Certifying the spin gap of a C₁₂H₁₀ hydrocarbon with two pentagons in the Hubbard model

The molecule is C₁₂H₁₀, with the SMILES C=CC1=CC(=C2C=CC=C2)C=C1. Its 12 carbons, numbered in that order, have one π orbital each, and the 13 bonds are 1–2–…–10, 11–12, 3–12, 5–11 and 6–10. The Hamiltonian is H = −t Σ hᵢⱼ + U Σ nᵢ↑nᵢ↓, where hᵢⱼ = Σσ (c†ᵢσ cⱼσ + h.c.) hops along a bond. Here t = 1 and U = 3, so energies are in units of t.

For 12 π electrons in this finite lattice model, E(S) is the lowest energy with total spin S. Which spin lies lowest, and by how much?

Bounds are rounded outwards (lower ones down, upper ones up). Gaps and ratios come from the rounded numbers.

The Hückel levels are −2.344, −1.972, −1.345, −0.850, −0.618, −0.526, −0.225, 0.889, 1.322, 1.618, 1.921 and 2.128, so 12 free electrons close a shell below a gap of 0.301. Atom by atom, the frontier orbitals are (0.40, 0.21, −0.29, −0.62, −0.04, 0.18, 0.07, −0.14, −0.14, 0.07, 0.42, 0.26) at −0.526 and (0.36, 0.08, −0.34, 0.16, 0.38, −0.35, −0.23, 0.30, 0.30, −0.23, 0.27, −0.32) at −0.225. The odd ring on atoms 6, 7, 8, 9 and 10 puts the graph outside Lieb's theorem. The table has the first four of the seven possible spins.

S | multiplets | free electrons | E(S) ≤ (Lanczos vector)
0 | 226,512 | −15.31 | −8.396
1 | 382,239 | −15.01 | −8.131
2 | 196,625 | −13.50 | −7.307
3 | 44,044 | −11.33 | −6.176

The trial states suggest Δ = E(1) − E(0) ≈ 0.265, but a positive lower bound on Δ needs a lower bound on E(1) above −8.396. We minimize ⟨H⟩ over moments for which ⟨A†B⟩ is a positive semidefinite matrix, and verify the dual solution in interval arithmetic. The sector enters as ⟨A†Z⟩ = 0 for Z = Σnᵢ − 12 and the total Sᶻ − S and S⁺, which annihilate a multiplet's top state. Moments are averaged over the symmetry (7↔10, 8↔9). Rung 0 draws A and B from 1, cᵢσ, nᵢ, nᵢ↑nᵢ↓, cᵢ↑cᵢ↓ and the spins Sᵢ, and each later rung adds a family, all together with adjoints, spin-rotated images and i ↔ j.

rung | added | moments | seconds | E(0) ≥ | E(1) ≥ | Δ ≥ | Δ ≤
0 | – | 354 and 648 | 0.8 | −15.164 | −14.942 | −6.546 | 7.033
1 | nᵢ↓cᵢ↑ on the 12 atoms | 496 and 932 | 1.1 | −9.650 | −9.258 | −0.862 | 1.519
2 | Sᶻᵢcⱼ↑ + S⁻ᵢcⱼ↓ on the 13 bonds | 1053 and 2086 | 7.5 | −8.924 | −8.716 | −0.320 | 0.793
3 | nᵢcⱼ↑ on the 13 bonds | 1939 and 3885 | 38 | −8.906 | −8.689 | −0.293 | 0.775

No rung proves Δ > 0: the last leaves 0.558 between the bounds on E(1), which is 2.1 times the expected gap. The differences of each rung's two lower bounds, 0.392, 0.208 and 0.217 from rung 1 on, are only estimates. At rung 2, a rotation-invariant mixture with only ⟨S²⟩ ≥ 2 has 1053 moments and gives E(1) ≥ −8.932, a loss of 0.216. Keeping Sᶻ = 1 but dropping the condition on S⁺ gives −8.720, a loss of 0.004.

Some uncertified moments at rung 3, beside the symmetry-averaged trial states', are:

moment | S = 0, optimum | S = 0, trial | S = 1, optimum | S = 1, trial
⟨Sᶻ₁⟩ | 0.000 | 0.000 | 0.123 | 0.164
⟨Sᶻ₂⟩ | 0.000 | 0.000 | −0.007 | −0.042
⟨Sᶻ₃⟩ | 0.000 | 0.000 | 0.072 | 0.115
⟨Sᶻ₄⟩ | 0.000 | 0.000 | 0.142 | 0.279
⟨Sᶻ₅⟩ | 0.000 | 0.000 | 0.051 | −0.075
⟨Sᶻ₆⟩ | 0.000 | 0.000 | 0.064 | 0.211
⟨Sᶻ₇⟩ | 0.000 | 0.000 | 0.115 | −0.036
⟨Sᶻ₈⟩ | 0.000 | 0.000 | 0.079 | 0.106
⟨h₁₂⟩ | 1.371 | 1.448 | 1.311 | 1.334
⟨h₂₃⟩ | 0.887 | 0.793 | 0.921 | 0.919
⟨h₃₄⟩ | 1.067 | 1.285 | 0.919 | 0.575
⟨h₃,₁₂⟩ | 0.838 | 0.641 | 0.945 | 1.149
⟨h₄₅⟩ | 0.947 | 0.770 | 0.972 | 1.100
⟨h₅₆⟩ | 0.985 | 1.250 | 0.900 | 0.948
⟨h₅,₁₁⟩ | 0.851 | 0.681 | 0.912 | 0.839
⟨h₆₇⟩ | 0.876 | 0.699 | 0.927 | 0.791
electrons per orbital at −0.850 | 1.755 | 1.764 | 1.733 | 1.711
electrons per orbital at −0.618 | 1.557 | 1.774 | 1.409 | 1.800
electrons per orbital at −0.526 | 1.515 | 1.695 | 1.349 | 1.044
electrons per orbital at −0.225 | 0.763 | 0.394 | 1.043 | 1.029

For other values of U the first rungs give these lower bounds on Δ.

U | E(0) ≤ | E(1) ≤ | difference | rung 1 | rung 2
1 | −12.525 | −12.281 | 0.244 | −0.013 | 0.115
2 | −10.226 | −9.971 | 0.255 | −0.481 | −0.127
4 | −6.987 | −6.745 | 0.242 | −1.098 | −0.438
8 | −3.974 | −3.834 | 0.140 | −1.157 | −0.450
16 | −2.067 | −1.994 | 0.073 | −0.748 | −0.257